Delsarte–Yudin bounds for 49 quaternionic lines on ℍP² with the logarithmic repulsion −ln r

N = 49 lines in quaternionic 3-space act as classical particles. Unit vectors x and y have the distance r = √(1 − |⟨x,y⟩|²). The energy E sums −ln r over all 1176 pairs, and E₀ is its minimum.

Bounds are rounded outwards (lower ones down, upper ones up). Gaps come from the printed bounds.

With t = |⟨x,y⟩|², a pair has f(t) = −½ ln(1 − t). The zonal polynomials of ℍP² are P₁ = (3t − 1)/2, P₂ = (28t² − 21t + 3)/10, P₃ = (30t³ − 36t² + 12t − 1)/5, P₄ = (99t⁴ − 165t³ + 90t² − 18t + 1)/7, … By the addition theorem, each structure factor S_k = 1 + (2/49) Σ_pairs P_k(t) is a sum of squares. For h = Σ c_k P_k,
E = 1200.5 c₀ − 24.5 h(1) + Σ_pairs (f − h) + 24.5 Σ_(k≥1) c_k S_k,
so E₀ ≥ 1200.5 c₀ − 24.5 h(1) if h ≤ f and c₁, c₂, … ≥ 0.

Where should h touch f? The uniform moments are ⟨t^j⟩ = 1/3, 1/7, 1/14, 5/126, … If S₁ to S_m vanished, a particle's 48 partners would have Σ t^j = 49⟨t^j⟩ − 1 = 46/3, 6, 5/2, 17/18, … up to j = m. Rule m, the Gauss or Radau quadrature for these sums, puts w partners at each root t of a polynomial. As f's derivatives are nonnegative, its Hermite interpolant there is an h ≤ f. Each has c_k ≥ 0, and proves E₀ ≥ 24.5 Σ w f. The last column is the rule's own 1 + Σ w P_(m+1)(t), which no real configuration can make negative. All entries are calculated from the unrounded t and w.
m | polynomial | t (w) | f(t) | lower bound | S_(m+1)
1 | 72t − 23 | 0.319 (48) | 0.1924 | 226.2 | −3.1
2 | t(23t − 9) | 0 (8.81), 9/23 (39.19) | 0, 0.2482 | 238.29 | −0.91
3 | 68t² − 36t + 3 | 0.104 (15.85), 0.426 (32.15) | 0.05469, 0.2774 | 239.757 | 1.6
At m = 4, the rule has a root outside (0, 1). Rule 3 has S₅ = 1.4, S₆ = 0.48, S₇ = 1.1, S₈ = 1.1, S₉ = 0.94, and nothing negative up to k = 16, so by duality those degrees add nothing.

For an explicit h of degree 3, round the nodes to 0.1, 0.1, 0.4, 0.4 (doubled where h is tangent). Calculated unrounded and shown to 6 decimals, f's divided differences are
order 0: 0.05268, 0.05268, 0.255413, 0.255413
order 1: 0.555556, 0.675775, 0.833333
order 2: 0.400732, 0.525194
order 3: 0.414873
h = 0.05268 + 0.555556(t − 0.1) + 0.400732(t − 0.1)² + 0.414873(t − 0.1)²(t − 0.4)
= −0.000527 + 0.512748t + 0.151809t² + 0.414873t³
= 0.221709 + 0.556027 P₁ + 0.23202 P₂ + 0.069145 P₃.
Here f − h = (t − 0.1)²(t − 0.4)² f⁽⁴⁾(ξ)/24 ≥ 0, h(1) = 1.078901 and E₀ ≥ 239.72.

The best of 525 numerical descents has, numerically, 15 kinds of site, with t from 0.003 to 0.546. Its verified energy gives 239.757 ≤ E₀ ≤ 239.953. Random positions average 264.60, so the correlation energy (the amount that the upper bound saves) is 24.65. Relative to the correlation energy, the gap is 56% at degree 1, 6.7% at 2 and 0.80% at 3.

Of the remaining gap of 0.196, Σ (f − h) supplies 81.3% (all shares are uncertified, and from unrounded values). Here the trial's pairs are assigned to the relaxed optimum's nearest shell in t:
r | partners, relaxed | partners, trial | share of gap
0.758 | 32.2 | 32.33 | 48.7%
0.947 | 15.8 | 15.67 | 32.6%
The S_k supply 18.7%. Forbidding P_k at degree 3 adds the last column to the relative gap. A 0 means zero within the solvers' tolerance.
k | c_k | relaxed S_k | trial S_k | share of gap | loss
1 | 0.559 | 0 | 1.2×10⁻⁶ | under 0.1% | 709%
2 | 0.238 | 0 | 0.0015 | 4.4% | 55%
3 | 0.0741 | 0 | 0.015 | 14.3% | 5.9%

No slack term can exceed the gap, so a ground state has every r ≥ 0.34 (by interval bounds on the last f − h; the trial's least is 0.674) and S₁ ≤ 0.196/(24.5c₁) ≤ 0.015.